Charge transfer with three strictly correlated electrons on 7 sites of a square lattice

A finite lattice model has three electrons, at most one per site. The sites are A (1,0), B (2,0), C (0,1), D (1,1), E (2,1), F (1,2), G (2,2):

    A B
  C D E
    F G

The Coulomb pair energy 60/r is rounded to w = 60, 42, 30, 27 at squared distances r² = 1, 2, 4, 5. For 0 ≤ x ≤ 0.8 the mean occupations are ρ = A x, B 0.2, C 0.3, D 0.2 + x, E 0.4, F 0.9 − x, G 1 − x. A plan is a mixture of configurations (lists of occupied sites) with these means, and V(x) is the least mean repulsion of any plan.

The pair energies are
   B  C  D  E  F  G
A 60 42 60 42 30 27
B    27 42 60 27 30
C       60 30 42 27
D          60 60 42
E             42 60
F                60

Lower bounds. For a potential u on the sites, let c be the least of repulsion minus summed u over the 35 configurations. Averaging over a plan gives V(x) ≥ c + Σ u_i ρ_i(x), a line of slope u_A + u_D − u_F − u_G. Each u below is optimal at the stated x, and a configuration that attains c is in brackets.
1. At x = 0, u = (0, 0, 12, 45, 45, 57, 60) has c = 117 − 117 = 0 (AFG) and Σuρ = 141.9 − 72x, so V ≥ 141.9 − 72x.
2. At x = 0.8, u = (45, 12, 33, 81, 33, 21, 0) has c = 162 − 159 = 3 (ACD) and Σuρ = 60.6 + 105x, so V ≥ 63.6 + 105x.
3. Lines 1 and 2 cross at x ≈ 0.44, where u = (15, 0, 15, 63, 33, 48, 33) has c = 129 − 111 = 18 (ADG) and Σuρ = 106.5 − 3x, so V ≥ 124.5 − 3x.
4. Lines 1 and 3 cross at x ≈ 0.25, where u = (15, 0, 15, 60, 48, 48, 51) has c = 129 − 126 = 3 (ADG) and Σuρ = 129.9 − 24x, so V ≥ 132.9 − 24x.
5. Lines 2 and 3 cross at x ≈ 0.56, where u = (15, 0, 15, 51, 21, 15, 0) has c = 114 − 51 = 63 (ACE) and Σuρ = 36.6 + 51x, so V ≥ 99.6 + 51x.
6. Lines 1 and 4 cross at x ≈ 0.19, where u = (0, 0, 3, 45, 45, 48, 51) has c = 117 − 99 = 18 (AFG) and Σuρ = 122.1 − 54x, so V ≥ 140.1 − 54x.
7. Lines 3 and 5 cross at x ≈ 0.46, where u = (15, 0, 15, 63, 33, 27, 12) has c = 129 − 90 = 39 (ADG) and Σuρ = 66.6 + 39x, so V ≥ 105.6 + 39x.
8. Lines 2 and 5 cross at x ≈ 0.67, where u = (33, 12, 21, 69, 33, 21, 0) has c = 114 − 87 = 27 (ACE) and Σuρ = 54.6 + 81x, so V ≥ 81.6 + 81x.
9. Lines 4 and 6 cross at x = 0.24, where u = (3, 0, 3, 48, 48, 48, 51) has c = 114 − 99 = 15 (AEF) and Σuρ = 123.9 − 48x, so V ≥ 138.9 − 48x.

Upper bounds. At both ends, and wherever the highest line changes, a plan attains it:
x = 0: 0.3 EFG + 0.2 BFG + 0.2 CFG + 0.2 DFG + 0.1 CEG costs 0.3·162 + 0.2·117 + 0.2·129 + 0.2·162 + 0.1·117 = 141.9.
Lines 1 and 6, x = 1.8/18 = 0.1: 0.3 DFG + 0.2 BFG + 0.2 CEG + 0.1 AFG + 0.1 CEF + 0.1 EFG costs 0.3·162 + 0.2·117 + 0.2·117 + 0.1·117 + 0.1·114 + 0.1·162 = 134.7.
Lines 6 and 9, x = 1.2/6 = 0.2: 0.2 AFG + 0.2 BDG + 0.2 CEF + 0.2 DFG + 0.1 CEG + 0.1 EFG costs 0.2·117 + 0.2·114 + 0.2·114 + 0.2·162 + 0.1·117 + 0.1·162 = 129.3.
Lines 9 and 4, x = 6/24 = 0.25: 0.25 DFG + 0.2 BDG + 0.15 AFG + 0.15 CEF + 0.15 CEG + 0.1 AEF costs 0.25·162 + 0.2·114 + 0.15·117 + 0.15·114 + 0.15·117 + 0.1·114 = 126.9.
Lines 4 and 3, x = 8.4/21 = 0.4: 0.4 AEF + 0.3 CDG + 0.2 BDG + 0.1 DFG costs 0.4·114 + 0.3·129 + 0.2·114 + 0.1·162 = 123.3.
Lines 3 and 7, x = 18.9/42 = 0.45: 0.35 AEF + 0.3 CDG + 0.15 BDG + 0.1 ADG + 0.05 BDF + 0.05 DEF costs 0.35·114 + 0.3·129 + 0.15·114 + 0.1·129 + 0.05·129 + 0.05·162 = 123.15.
Lines 7 and 5, x = 6/12 = 0.5: 0.3 AEF + 0.2 ADG + 0.2 CDG + 0.1 BDF + 0.1 BDG + 0.1 CDE costs 0.3·114 + 0.2·129 + 0.2·129 + 0.1·129 + 0.1·114 + 0.1·150 = 125.1.
Lines 5 and 8, x = 18/30 = 0.6: 0.4 ADG + 0.2 AEF + 0.2 CDE + 0.1 BCD + 0.1 BDF costs 0.4·129 + 0.2·114 + 0.2·150 + 0.1·129 + 0.1·129 = 130.2.
Lines 8 and 2, x = 18/24 = 0.75: 0.3 ADE + 0.25 ADG + 0.2 BCD + 0.15 ADF + 0.05 ACE + 0.05 CDE costs 0.3·162 + 0.25·129 + 0.2·129 + 0.15·150 + 0.05·114 + 0.05·150 = 142.35.
x = 0.8: 0.4 ADE + 0.2 ADG + 0.2 BCD + 0.1 ACD + 0.1 ADF costs 0.4·162 + 0.2·129 + 0.2·129 + 0.1·162 + 0.1·150 = 147.6.
Mixing neighbouring plans attains it in between, so V is exact throughout. Its greatest sag below its end-to-end chord is 21.96, and relative to that the largest gap was 60% with 2 lines, 25% with 3 or 4, 9.1% with 5 to 7 and 1.1% with 8.

At a kink two potentials are optimal, so their difference stops a combination of counts n from fluctuating:
x | slope | in every optimal plan
0.1 | −72 → −54 | n(CFG) = 2
0.2 | −54 → −48 | n(ADE) = 1
0.25 | −48 → −24 | n(ACD) = 1
0.4 | −24 → −3 | n(D) − 5n(E) − 6n(G) = −5, and also n(DE) = 1
0.45 | −3 → 39 | n(FG) = 1
0.5 | 39 → 51 | n(ABC) = 1
0.6 | 51 → 81 | 2n(AD) + n(BE) − n(G) = 3, and also n(BEG) = 1
0.75 | 81 → 105 | n(ACD) = 2
For any bias b between −3 and 39, V(x) − bx is least at x = 0.45.